One hole at infinite repulsion on a graph of eight sites and eight bonds

Seven electrons, at most one to a site, move with the hopping T for each spin, whose one-particle matrix is also called T. For this Hamiltonian H, enclose the lowest eigenvalue E₀, and compare it with the fully polarized states, for
  (a) T = (c₁†c₂ + c₂†c₃ + c₂†c₄ + c₂†c₅ + c₄†c₆ + c₅†c₆ + c₆†c₇ + c₆†c₈ + h.c.)
  (b) T = (2c₁†c₂ + 2c₂†c₃ + c₂†c₄ + c₂†c₅ + c₄†c₆ + c₅†c₆ + 2c₆†c₇ + 2c₆†c₈ + h.c.)
  (c) T = (3c₁†c₂ + 3c₂†c₃ + 2c₂†c₄ + 2c₂†c₅ + 2c₄†c₆ + 2c₅†c₆ + 3c₆†c₇ + 3c₆†c₈ + h.c.)

Bounds are rounded outwards (lower ones down, upper ones up). Percentages come from the rounded numbers as printed.

(a) Split a state by the hole's site. Each hop maps one part unitarily onto another, so by Cauchy–Schwarz the energy is at least that of one particle whose amplitudes are the parts' norms, with every hopping negative (Nagaoka). For a positive vector, the least ratio of image to vector bounds that matrix from below. The negative hoppings map (9, 22, 9, 18, 18, 22, 9, 9) to (−22, −54, −22, −44, −44, −54, −22, −22), so E₀ ≥ −27/11 ≥ −2.4546.

Among polarized electrons the hole moves with −T. Here −T already has only negative hoppings, so a polarized state is a ground state. The amplitudes (2, 5, 2, 4, 4, 5, 2, 2) go to (−5, −12, −5, −10, −10, −12, −5, −5), and ⟨H⟩ = −240/98 = −120/49 ≤ −2.4489.

Hence −2.4546 ≤ E₀ ≤ −2.4489, a gap of 0.23% of the trial energy's depth below the spectrum's mean (at 0). Numerically (uncertified) E₀ ≈ −2.44949, so the lower bound has 90% of the slack.

(b) The negative hoppings map (11, 19, 11, 11, 11, 19, 11, 11) to (−38, −66, −38, −38, −38, −66, −38, −38), so E₀ ≥ −66/19 ≥ −3.4737.

Here −T already has only negative hoppings, so a polarized state is a ground state. The amplitudes (3, 5, 3, 3, 3, 5, 3, 3) go to (−10, −18, −10, −10, −10, −18, −10, −10), and ⟨H⟩ = −360/104 = −45/13 ≤ −3.4615.

Hence −3.4737 ≤ E₀ ≤ −3.4615, a gap of 0.35% of the trial energy's depth below the spectrum's mean (at 0). Numerically E₀ ≈ −3.4641, so the lower bound has 79% of the slack.

(c) The negative hoppings map (13, 25, 13, 17, 17, 25, 13, 13) to (−75, −146, −75, −100, −100, −146, −75, −75), so E₀ ≥ −100/17 ≥ −5.8824.

Here −T already has only negative hoppings, so a polarized state is a ground state. The amplitudes (3, 6, 3, 4, 4, 6, 3, 3) go to (−18, −34, −18, −24, −24, −34, −18, −18), and ⟨H⟩ = −816/140 = −204/35 ≤ −5.8285.

Hence −5.8824 ≤ E₀ ≤ −5.8285, a gap of 0.92% of the trial energy's depth below the spectrum's mean (at 0). Numerically E₀ ≈ −5.8310, so the lower bound has 95% of the slack.